An electron in a layer with a magnetic field: local-energy bounds

In effective atomic units, H = −½ d²/dz² + 0.00125(z − 5)² acts in the 1D continuum region 0 < z < 10, with ψ = 0 on both walls. A magnetic field B = 0.05 lies in the plane of the walls, and the momentum along them centres its parabola at z = 5. Bound E, the lowest level, from both sides.

Bounds, including intermediate ones, are rounded outwards (lower ones down, upper ones up). Gaps and shortfalls come from the printed numbers.

Since 0.03125 − 0.0125z + 0.00125z² ≥ 0, and the lowest level without it is at least 0.04934, E ≥ 0.04934.

Put z = 10x and write ψ = f(x). On 0 < x < 1,
  Hf = [−4f″ + (25 − 100x + 100x²)f]/800.
The boundary conditions are f(0) = 0 and f(1) = 0. If f > 0 inside, E lies between the extremes of the local energy e = Hf/f (Barta). For e to stay finite, f needs f″(0) = 0 and f″(1) = 0.

For f = a₀ + a₁x + a₂x² + a₃x³ + a₄x⁴ that means a₀ = 0, a₂ = 0, a₀ + a₁ + a₂ + a₃ + a₄ = 0 and a₂ + 3a₃ + 6a₄ = 0, so f = x − 2x³ + x⁴ = x(1 − x)(1 + x − x²). Then e = (73 − 75x − 25x² + 200x³ − 100x⁴)/(800 + 800x − 800x²), which is least near x = 0.50 and greatest at x = 0, so 0.0479 ≤ E ≤ 0.0913.

Degree 6 allows:
  f = x(1 − x)(1 + x + x² − 4x³ + 2x⁴) = x − 5x⁴ + 6x⁵ − 2x⁶,
  f′ = 1 − 20x³ + 30x⁴ − 12x⁵,
  f″ = −60x² + 120x³ − 60x⁴,
  800·Hf = 25x + 140x² − 380x³ + 115x⁴ + 650x⁵ − 1150x⁶ + 800x⁷ − 200x⁸,
  e = (5 + 33x − 43x² − 20x³ + 110x⁴ − 120x⁵ + 40x⁶)/(160 + 160x + 160x² − 640x³ + 320x⁴).
Expand both polynomials in x^j(1 − x)^(6 − j):
j | numerator | denominator | ratio
0 | 5 | 160 | 0.0313
1 | 63 | 1120 | 0.0563
2 | 197 | 3360 | 0.0586
3 | 238 | 4800 | 0.0496
4 | 197 | 3360 | 0.0586
5 | 63 | 1120 | 0.0563
6 | 5 | 160 | 0.0313
The denominators are positive, so f has no other zero and e is a weighted mean of the ratios. Rows 0 and 2, rounded outwards, prove 0.0312 ≤ E ≤ 0.0587.

Degree 10 does better:
  f = x(1 − x)(19 + 19x + 5x² − 35x³ − 5x⁴ − x⁵ + 47x⁶ − 40x⁷ + 10x⁸) = 19x − 14x³ − 40x⁴ + 30x⁵ + 4x⁶ + 48x⁷ − 87x⁸ + 50x⁹ − 10x¹⁰,
  f′ = 19 − 42x² − 160x³ + 150x⁴ + 24x⁵ + 336x⁶ − 696x⁷ + 450x⁸ − 100x⁹,
  f″ = −84x − 480x² + 600x³ + 120x⁴ + 2016x⁵ − 4872x⁶ + 3600x⁷ − 900x⁸,
  800·Hf = 811x + 20x² − 850x³ − 80x⁴ − 4714x⁵ + 12588x⁶ − 10600x⁷ − 2975x⁸ + 14750x⁹ − 13950x¹⁰ + 6000x¹¹ − 1000x¹²,
  e = (811 + 831x − 19x² − 99x³ − 4813x⁴ + 7775x⁵ − 2825x⁶ − 5800x⁷ + 8950x⁸ − 5000x⁹ + 1000x¹⁰)/(15200 + 15200x + 4000x² − 28000x³ − 4000x⁴ − 800x⁵ + 37600x⁶ − 32000x⁷ + 8000x⁸).
Expand both polynomials in x^j(1 − x)^(10 − j):
j | numerator | denominator | ratio
0 | 811 | 15200 | 0.053355
1 | 8941 | 167200 | 0.053475
2 | 43955 | 824800 | 0.053292
3 | 126985 | 2375200 | 0.053463
4 | 234076 | 4380800 | 0.053432
5 | 284832 | 5356800 | 0.053172
6 | 234076 | 4380800 | 0.053432
7 | 126985 | 2375200 | 0.053463
8 | 43955 | 824800 | 0.053292
9 | 8941 | 167200 | 0.053475
10 | 811 | 15200 | 0.053355
Rows 5 and 1 prove 0.053172 ≤ E ≤ 0.053475. Subdivision sharpens that to 0.053355 ≤ E ≤ 0.053397, with e least at x = 0.

The next level is Δ ≈ 0.153 higher. Polynomials fitted to flatten e about a numerical solution's energy, checked exactly, give:
degree | lower | upper | gap/Δ | seconds
6 | 0.0518 | 0.0552 | 0.022 | 0.009
8 | 0.05328 | 0.05348 | 0.0013 | 0.02
10 | 0.0533714 | 0.0533790 | 5.0e-5 | 0.02
12 | 0.05337506 | 0.05337534 | 1.8e-6 | 0.02
15 | 0.0533751940 | 0.0533752009 | 4.5e-8 | 0.03

At E ≈ 0.05338 the eigenfunction's series begins x − 0.738x³ − 2.08x⁴ + 1.41x⁵, and f/19 begins x − 0.737x³ − 2.11x⁴ + 1.58x⁵. The printed f of degree 10 has ⟨z⟩ ≈ 5.000, against 5.000 for the eigenfunction (both uncertified). Its bounds are 2.7e-4 Δ apart, while its mean energy is only 1.8e-9 Δ above E (from unrounded values). The comparison bound falls short of the best upper bound by 0.026 Δ (potential's minimum).

Local-energy bounds on the same level with ∂ψ/∂z = −σψ at z = 10:
σ | lower | upper
0 | 0.02221 | 0.02222
0.1 | 0.02899 | 0.02900
1 | 0.04593 | 0.04594
∞ (ψ = 0) | 0.05337 | 0.05338